Lattice gas on the Shastry–Sutherland lattice, with a hard core, V₂, V₃, V₄ and V₆

The infinite Shastry–Sutherland lattice has sites (1,−2), (−2,−1), (2,1), (−1,2), repeated with periods (6,0) and (0,6), with metric R² = x² + y². Each site has an occupation n = 0 or 1, and H = Σ V nᵢnⱼ, counting each pair once, with couplings labelled by symmetry class. No two particles may form a pair of class 1.

class | R² | example | pairs per site
1 | 8 | (4,−1) to (2,1) | 1/2
2 | 10 | (2,1) to (−1,2) | 2
3 | 20 | (−2,−1) to (2,1) | 1
4 | 32 | (1,−2) to (5,2) | 1/2
6 | 36 | (−4,1) to (2,1) | 2

Bound the least energy per site E₀ at each density θ from 0 to close packing, for (V₂, V₃, V₄, V₆) = (6, −3, 1, −1), (5, 1, 1, 1) and (20, 2, 4, 5).

With spatial averages θ = ⟨n⟩ and P = ⟨nᵢnⱼ⟩, the energy per site is E = 2V₂P₂ + V₃P₃ + (1/2)V₄P₄ + 2V₆P₆. An inequality that holds in every state of a small cluster can be averaged over all the cluster's symmetry images. That makes it a linear constraint on these moments in any configuration, periodic or not. Below, a, b, c, … are the values on a cluster's sites, in order, and brackets give the classes of their pairs. Coexisting domains of two structures attain the chord between their points (θ, E). Kanamori's method proves a chord to be E₀ by writing E minus the chord as a sum of nonnegative terms.

For (6, −3, 1, −1), E = 12P₂ − 3P₃ + (1/2)P₄ − 2P₆. A search of periodic cells suggests these structures, with moments (θ, P₂, P₃, P₄, P₆):
I: the empty lattice; (0, 0, 0, 0, 0); E = 0
II: particles only where x − y ≡ 1, 11 mod 12 (8-site cell); (1/4, 0, 1/4, 0, 0); E = −3/4
III: particles only where y ≡ 1, 5 mod 9 (12-site cell); (1/3, 0, 1/6, 1/3, 1/6); E = −2/3
IV: particles only where 3x + y ≡ 1, 11 mod 12 (8-site cell); (1/2, 1/4, 1/2, 0, 0); E = 3/2

On the triangle a (1,−2), b (−1,2), c (1,4) [bc excluded; ab in class 3; ac in 6], the integer N = b+c−a has ⟨N⟩ = θ and ⟨N²⟩ = 3θ − 2P₃ − 2P₆, so N(N−1) ≥ 0 gives L₁ = θ − P₃ − P₆ ≥ 0.
Chord I–II is exact, as E + 3θ = 3L₁ + 12P₂ + (1/2)P₄ + P₆ ≥ 0.
On the triangle a (1,−2), b (−1,2), c (5,2) [ab in 3; ac in 4; bc in 6], (b+c−a)(b+c−a−1) ≥ 0 gives L₂ = θ − P₃ − P₄ + P₆ ≥ 0.
On the rhombus a (1,−2), b (4,−1), c (2,1), d (5,2) [bc excluded; ab, ac, bd, cd in 2; ad in 4], N = a+b+c+d has ⟨N⟩ = 4θ and ⟨N²⟩ = 4θ + 8P₂ + 2P₄, so (N−1)(N−2) ≥ 0 gives L₃ = 1 − 4θ + 4P₂ + P₄ ≥ 0.
Chord II–III is exact, as E − (θ − 1) = (5/2)L₁ + (1/2)L₂ + L₃ + 8P₂ ≥ 0.
On (2,1), (−1,2), (1,4) [bc excluded; ab, ac in 2], (a+b+c−1)(a+b+c−2) ≥ 0 gives L₄ = 1 − 3θ + 2P₂ ≥ 0.
Chord III–IV is exact, as E − (13θ − 5) = (5/2)L₁ + (1/2)L₂ + L₃ + 4L₄ ≥ 0.
On (4,−1), (2,1) [excluded], L₅ = ⟨(1−a)(1−b)⟩ = 1 − 2θ ≥ 0.
Also 1/2 − θ = (1/2)L₅, so IV is close-packed.

So at chemical potential μ the ground state has θ = 1/4 for −3 < μ < 1 and θ = 1/3 for 1 < μ < 13. A linear program at fixed θ also bounds E₀, starting from the range that the one-site moment leaves each term alone (Fréchet's inequalities). The table gives its bound at the θ of II, III and IV as larger clusters are admitted, and the worst gap there, relative to |E| = 3/2 of IV.

θ | 1/4 | 1/3 | 1/2 | gap
each term alone (Fréchet) | −5/4 | −5/3 | −5/2 | 267%
plus L on ≤ 2 sites | −5/4 | −5/3 | −5/2 | 267%
plus L on ≤ 3 sites | −3/4 | −1 | 3/2 | 22%
plus L on ≤ 4 sites | −3/4 | −2/3 | 3/2 | 0

For (5, 1, 1, 1), E = 10P₂ + P₃ + (1/2)P₄ + 2P₆. The candidates are:
I: θ = 0, E = 0
V: particles only where 4x + 3y ≡ 1, 17, 20, 28 mod 30 (20-site cell); (1/5, 0, 0, 0, 0); E = 0
VI: particles only where 2x + 3y ≡ 1, 2, 4, 5 mod 24 (16-site cell); (1/4, 0, 1/16, 1/8, 0); E = 1/8
VII: particles only where 4x + 3y ≡ 1, 2, 4, 5, 13, 23 mod 30 (20-site cell); (3/10, 0, 3/20, 1/5, 1/20); E = 7/20
III: θ = 1/3, E = 2/3
VIII: particles only where 2x − y ≡ 0, 1, 3, 4 mod 10 (20-site cell); (2/5, 1/10, 1/5, 1/5, 1/10); E = 3/2
IV: θ = 1/2, E = 3

Chord I–V is exact, as E = 10P₂ + P₃ + (1/2)P₄ + 2P₆ ≥ 0.
On a (1,−2), b (2,1), c (−1,2), d (5,2), e (1,4) [ce excluded; ab, bc, bd, be in 2; ac, de in 3; ad in 4; ae, cd in 6], N = a+b+c+d+e has ⟨N⟩ = 5θ and ⟨N²⟩ = 5θ + 8P₂ + 4P₃ + 2P₄ + 4P₆, so (N−1)(N−2) ≥ 0 gives L₆ = 1 − 5θ + 4P₂ + 2P₃ + P₄ + 2P₆ ≥ 0.
Chord V–VI is exact, as E − ((5/2)θ − 1/2) = (1/2)L₆ + 8P₂ + P₆ ≥ 0.
On a (5,−4), b (1,−2), c (7,−2), d (−2,−1), e (2,1), f (−1,2), g (5,2), k (1,4), l (−2,5), m (4,5), add these lines, whose means follow the arrows:
  a + c − (b + d + e + g + m) − 2(f + k + l) → −9θ
  2(bd + fl + gm + kl) + be + df + ef + eg + ek + km → 14P₂
  bf + de + em + gk − (ab + cg) → 2P₃
  el → P₄
  bk + dl + fg + lm → 4P₆
  dk + fm − (ae + ce) → 0, in a further class 5, with R² = 34
  bl + gl − (ad + cm) → 0, in a further class 7, with R² = 58
Over 576 allowed states the least sum is −2, so L₇ = 2 − 9θ + 14P₂ + 2P₃ + P₄ + 4P₆ ≥ 0.
Chord VI–VII is exact, as E − ((9/2)θ − 1) = (1/2)L₇ + 3P₂ ≥ 0.
On a (1,−2), b (2,1), c (−1,2), d (1,4) [cd excluded; ab, bc, bd in 2; ac in 3; ad in 6], N = a+b+c+d has ⟨N⟩ = 4θ and ⟨N²⟩ = 4θ + 6P₂ + 2P₃ + 2P₆, so (N−1)(N−2) ≥ 0 gives L₈ = 1 − 4θ + 3P₂ + P₃ + P₆ ≥ 0.
Chord VII–III is exact, as E − ((19/2)θ − 5/2) = (1/2)L₂ + L₃ + (3/2)L₈ + (3/2)P₂ ≥ 0.
On a (1,−2), b (4,−1), c (2,1), d (−1,2), e (5,2), f (1,4), add:
  −(a + b + d + e + f) − 2c → −7θ
  ab + ac + be + cd + ce + cf → 6P₂
  af + de → 2P₆
Over 36 allowed states the least sum is −2, so L₉ = 2 − 7θ + 6P₂ + 2P₆ ≥ 0.
Chord III–VIII is exact, as E − ((25/2)θ − 7/2) = (1/2)L₃ + L₄ + L₈ + (1/2)L₉ ≥ 0.
On the sites of L₉, add:
  −b − 2(a + c + d + e + f) → −11θ
  ab + ac + be + cd + ce + cf → 6P₂
  ad + ef → 2P₃
  ae → P₄
  af + de → 2P₆
Over 36 allowed states the least sum is −3, so L₁₀ = 3 − 11θ + 6P₂ + 2P₃ + P₄ + 2P₆ ≥ 0.
Chord VIII–IV is exact, as E − (15θ − 9/2) = 2L₄ + (1/2)L₉ + (1/2)L₁₀ ≥ 0.
So θ = 1/5 for 0 < μ < 5/2, θ = 1/4 for 5/2 < μ < 9/2, θ = 3/10 for 9/2 < μ < 19/2, θ = 1/3 for 19/2 < μ < 25/2 and θ = 2/5 for 25/2 < μ < 15. At θ = 1/2 the linear program's bound, with Fréchet's inequalities always kept, drops from 3 to 8/3 without L₄ and 11/4 without L₁₀. No other single L matters there.

For (20, 2, 4, 5), E = 40P₂ + 2P₃ + 2P₄ + 10P₆. The candidates are:
I: θ = 0, E = 0
V: θ = 1/5, E = 0
IX: particles only at (5,−4), (−2,−1), (2,1), (7,4), with periods (12,0), (0,12) (16-site cell); (1/4, 0, 1/8, 0, 0); E = 1/4
X: particles only at (−2,−13), (5,−10), (1,−8), (10,−7), (−4,−5), (7,−2), (−2,−1), (2,1), (−7,2), (4,5), (8,7), (−1,8), (−5,10), (2,13), (−7,14), (7,16), with periods (18,0), (0,30) (60-site cell); (4/15, 0, 1/6, 1/15, 0); E = 7/15
XI: particles only at (2,−17), (−7,−16), (−2,−13), (4,−13), (8,−11), (1,−8), (10,−7), (−4,−5), (5,−4), (−2,−1), (2,1), (8,1), (−5,4), (4,5), (−7,8), (−1,8), (7,10), (−4,13), (5,14), (1,16), (10,17), (−1,20), (−5,22), (7,22), with periods (18,0), (0,42) (84-site cell); (2/7, 0, 1/6, 1/7, 1/42); E = 6/7
VII: θ = 3/10, E = 6/5
III: θ = 1/3, E = 8/3
VIII: θ = 2/5, E = 29/5
IV: θ = 1/2, E = 11

Chord I–V is exact, as E = 40P₂ + 2P₃ + 2P₄ + 10P₆ ≥ 0.
Chord V–IX is exact, as E − (5θ − 1) = L₆ + 36P₂ + P₄ + 8P₆ ≥ 0.
Chord IX–X is exact, as E − (13θ − 3) = L₃ + L₇ + 22P₂ + 6P₆ ≥ 0.
On a cluster of 20 sites, optimized weights (not listed), checked on all 104,976 allowed states, give L₁₁ = 3 − 4θ + 18P₂ − 8P₃ − 7P₄ + 22P₆ ≥ 0.
Chord X–XI is not proved: E − ((41/2)θ − 261/52) = (149/104)L₃ + (41/26)L₇ + (15/104)L₁₁ + (499/52)P₂ + (27/52)P₆ ≥ 0 falls 1/52 short, at moments (7/26, 0, 9/52, 1/13, 0) for which no structure was found.
Chord XI–VII is exact, as E − (24θ − 6) = 2L₂ + 2L₃ + 2L₇ + 4P₂ ≥ 0.
Chord VII–III is exact, as E − (44θ − 12) = 2L₂ + 4L₃ + 4L₈ + 2L₉ ≥ 0.
Chord III–VIII is exact, as E − (47θ − 13) = 2L₃ + L₄ + 2L₈ + 4L₉ ≥ 0.
Chord VIII–IV is exact, as E − (52θ − 15) = L₃ + 3L₄ + 4L₉ + L₁₀ ≥ 0.
So θ = 1/5 for 0 < μ < 5, θ = 1/4 for 5 < μ < 13, θ = 3/10 for 24 < μ < 44, θ = 1/3 for 44 < μ < 47 and θ = 2/5 for 47 < μ < 52. This leaves out the structures next to an unproved chord. At θ = 1/2 the linear program's bound drops from 11 to 32/3 without L₄ and 21/2 without L₁₀. No other single L matters there.

The searches whose results were kept took 5 s.